The valence s population of Ga in GaN from density matrices under an energy cap

GaN has a bond of 1.72 Å, with z pointing from Ga to N. Ĥ is the Coulomb Hamiltonian of 8 electrons (30 more are frozen) in 8 orbitals: 8σ² 9σ² 4π⁴ of Hartree–Fock (RHF) in cc-pVTZ, and the 4 virtual combinations closest to the STO-3G space. Its rounded integrals define a finite-basis problem, not the continuum one. Energies are in mEh, with totals counted from E(RHF) = −1977.555 Eh. The Fock levels are 8σ −956 (74% on N), 9σ −409 (80% on Ga), 4π −384 (84% on N), 10σ 30 (58% on N), 5π 166 (85% on Ga) and 11σ 490 (59% on Ga). Percentages are uncertified weights of orbitals on atoms and, below, of vectors in excitations i → a of the RHF determinant (only the largest are listed).

ψ is the lowest of 492 ¹A₁ states (in C₂v), and A is the valence s population of Ga, the number of electrons in that atomic orbital. Operators are projected on these states. Atomic orbitals are the valence STO-3G functions, projected on the active orbitals and Löwdin-orthogonalized. Enclose ⟨A⟩ in ψ by semidefinite programs over the 352 elements of the one- and two-electron density matrices, given the electron number N, the spin S and an upper bound U on the energy. Bounds are rounded outwards. Widths are taken from the printed bounds; other table entries, intermediate steps and diagnostics use unrounded values.

The one-electron matrix of A has the rounded eigenvalues 0 (×7), 1. Filling the unrounded ones from either end with 4 pairs gives A₋ = 0 ≤ A ≤ A₊ = 2. Shell by shell, RHF gives 2×0.1156 (8σ) + 2×0.7398 (9σ) ≈ 1.711. Every state has ⟨O†O⟩ ≥ 0 for O ~ aa (D), a†a† (Q) and a†a (G), and ⟨O†O + OO†⟩ ≥ 0 for aaa (T1) and a†aa (T2). For O ~ a†a that keep its spin and spatial symmetry, the eigenstate ψ also obeys 8 Brillouin equations ⟨[Ĥ, O]⟩ = 0 (B) and, being the lowest, stability, ⟨[O†, [Ĥ, O]]⟩ ≥ 0 (St). So ⟨A⟩ lies between the extremes of A over all density matrices that pass these tests and have ⟨Ĥ⟩ ≤ U; no gap is needed. With U = −127.06, from full CI, verified dual solutions give these intervals, whose widths are in units of 0.355, the distance from RHF's 1.711 to the uncertified true 1.356:
conditions | largest block | seconds | energy ≥ | ⟨A⟩ | width
D and occupations ≤ 2 | 16 | 0.19 | −2499 | [A₋, A₊] | 5.6
DQ | 16 | 0.30 | −1463 | [A₋, 1.99] | 5.6
DQG | 24 | 0.65 | −156 | [1.03, 1.71] | 1.9
DQG + B | 24 | 0.76 | −156 | [1.11, 1.63] | 1.5
DQG + T1 + T2 | 160 | 24 | −129.7 | [1.24, 1.47] | 0.65
DQG + T1 + T2 + B | 160 | 23 | −129.7 | [1.27, 1.44] | 0.48

B removes 24% of the DQG width. It cannot raise the energy bound, since the relaxed set is closed under orbital rotations. T1 and T2 take the distance from that bound to U from 28.94 to 2.64, for which a square-root law predicts a width of 0.68×√(2.64/28.94) ≈ 0.21; it is 0.23. Keeping occupations between 0 and 2, DQG + B gives [1.01, 1.70] without D, [0.99, 1.81] without Q and [0.00, 1.95] without G.

On states of this N and S, with the squares O†O sorted by O's spin, the DQG certificates read, with rounded multipliers, A − 1.03 ⪰ 0.00568(U − Ĥ) + squares, whose mean in ψ includes 48% from singlet G, 20% from triplet G and 14% from singlet Q; and 1.71 − A ⪰ 0.00535(U − Ĥ) + squares, whose mean in ψ includes 43% from singlet G, 31% from triplet G and 8.6% from singlet Q. DQG's extreme one-electron density matrices (uncertified) differ most in:
element | of A | at the minimum | in ψ | at the maximum
9σ | 0.74 | 1.461 | 1.730 | 1.905
9σ–11σ | 0.283 | −0.266 | −0.132 | 0.070
9σ–10σ | 0.164 | −0.358 | −0.280 | −0.024
4π–5π | 0 | 0.299 | 0.205 | 0.069
The minimum has |⟨[Ĥ, O]⟩| = 180 for the rotation of 9σ into 11σ, and a violated doublet T2 condition, led by a†(5π) a(5π) a(4π). The maximum has |⟨[Ĥ, O]⟩| = 170 for the rotation of 9σ into 11σ, and a violated doublet T2 condition, led by a†(9σ) a(10σ) a(9σ).

Looser caps give these intervals, beside the extremes over genuine states under the same cap:
cap U | all ¹A₁ states (uncertified) | DQG | DQG + B | DQG + B + St
none | – | [A₋, A₊] | [A₋, A₊] | [A₋, A₊]
0 (RHF) | [0.65, 1.96] | [0.59, 1.98] | [0.72, 1.86] | [0.72, 1.86]
−109.7 (CISD) | [1.08, 1.64] | [0.94, 1.79] | [1.04, 1.70] | [1.04, 1.70]
−127.06 (full CI) | [1.351, 1.362] | [1.03, 1.71] | [1.11, 1.63] | [1.11, 1.63]

The RHF value, 1.711, is first excluded by DQG, and DQG + T1 + T2 + B proves that correlation in this space lowers ⟨A⟩ by 0.27 to 0.45.